Is Seidl's plan optimal for two particles with a Gaussian repulsion?

On a continuous line, the unit cells from x = 0 to 5 have constant densities ρ = A 0.2, B 0.35, C 0.9, D 0.35, E 0.2. Pairs at distance d repel with w = exp(−d²/6.25). V is the least mean repulsion of any plan, a joint distribution of the 2 positions with density ρ.

Bounds on V are rounded outwards (lower ones down, upper ones up), and percentages come from the printed numbers. Numbers after “at least” are rounded down, and those after “within” up, as is the constant κ.

With ∫xρ = 5 and ∫x²ρ ≈ 14.967, the mean d² of a pair is at most 2(14.967 − 25/2) = 4.934, which would need a fixed centre of mass. As w is falling and convex in d², V ≥ 0.454.

The running totals of ρ are 0.2, 0.55, 1.45, 1.8, 2. Seidl's plan puts particles where they reach t and t + 1, for t uniform in (0, 1), moving linearly through
t | positions | repulsion, at the unrounded positions
0 | 0, 2.5 | 0.368
0.2 | 1, 2.72 | 0.622
0.45 | 1.71, 3 | 0.768
0.55 | 2, 3.29 | 0.768
0.8 | 2.28, 4 | 0.622
1 | 2.5, 5 | 0.368
Integrating over t gives V ≤ 0.621401. The plan would be optimal if w were convex in d, but w is concave below d ≈ 1.77. The tangent at d = 2.81 stays under w down to 0, and using it on that stretch makes w convex and gives V ≥ 0.558507. The two differ because neighbours come within 1.29.

A plan on cell centres becomes a continuous one, with the same distances, when all particles slide together across their cells. This one gives V ≤ 0.624:
probability | cells | d | repulsion, rounded
0.2 | AD | 3 | 0.237
0.15 | BD | 2 | 0.527
0.2 | BE | 3 | 0.237
0.45 | CC | 0 | 1.000

For a lower bound, take any plan and round each coordinate up or down at random, independently and without bias, to a mesh of spacing h. That adds a variance of h²/6 on average, so if w″ ≤ κ the repulsion rises by at most κh²/6 for each pair. Here w″ peaks at d² = 9.375, and κ = 0.143 suffices. Whatever the plan, each cell's weight goes equally to its ends, giving node occupations m. So for any potential u on the nodes, the rounded plan costs at least the mesh bound, Σmu + min(repulsion − Σu), minimized over all their configurations. For h = 1, with an optimal u rounded:
x = 0, 1, 2, 3, 4, 5: m = 0.1, 0.275, 0.625, 0.625, 0.275, 0.1; u = 0.148, 0.438, 0.763, 0.615, 0.29, 0
Rounded down, Σmu is 1.0762 and the minimum is −0.5261, with particles at 0 and 3.

Finer meshes, with upper bounds from sliding plans across cells of side h (the best of which stands for V in gap/V), give
h | nodes | mesh bound | κh²/6, rounded up | V ≥ | V ≤ | gap/V | time
1 | 6 | 0.550 | 0.024 | 0.526 | 0.624 | 17% | <0.01 s
1/2 | 11 | 0.5808 | 0.0060 | 0.5748 | 0.5994 | 4.2% | <0.01 s
1/4 | 21 | 0.5877 | 0.0015 | 0.5862 | 0.5922 | 1.0% | <0.01 s
1/8 | 41 | 0.58958 | 0.00038 | 0.58920 | 0.59054 | 0.23% | 0.01 s
1/16 | 81 | 0.58996 | 0.00010 | 0.58986 | 0.59022 | 0.061% | 0.02 s
1/32 | 161 | 0.590056 | 0.000024 | 0.590032 | 0.590123 | 0.015% | 0.05 s

In the finest mesh plan, particles come as close as 0.031, and the centre of mass has variance 0.25, against 0.46 in Seidl's. A particle's mean distance to its nearest neighbour, by its cell, is (uncertified)
cell | A | B | C | D | E
Seidl's plan | 2.11 | 1.44 | 1.77 | 1.44 | 2.11
mesh plan | 2.51 | 2.25 | 0.97 | 2.25 | 2.51

The best of these bounds are 0.590032 ≤ V ≤ 0.590123, so Seidl's plan is too high by at least 5.3%. Changing the range in w = exp(−d²/s), and taking the better of the mesh h = 1/16 and the bounds from Seidl's plan:
s | V ≥ | V ≤ | Seidl's plan | which is
1 | 0.08071 | 0.08072 | 0.08072 | optimal, as the tangent at d = 1.13 leaves w unchanged at all its distances
2.25 | 0.29059 | 0.29103 | 0.29103 | within 0.16%, but not proved optimal
16 | 0.7820 | 0.7823 | 0.8263 | too high by at least 5.6%
56.25 | 0.9217 | 0.9218 | 0.9466 | too high by at least 2.6%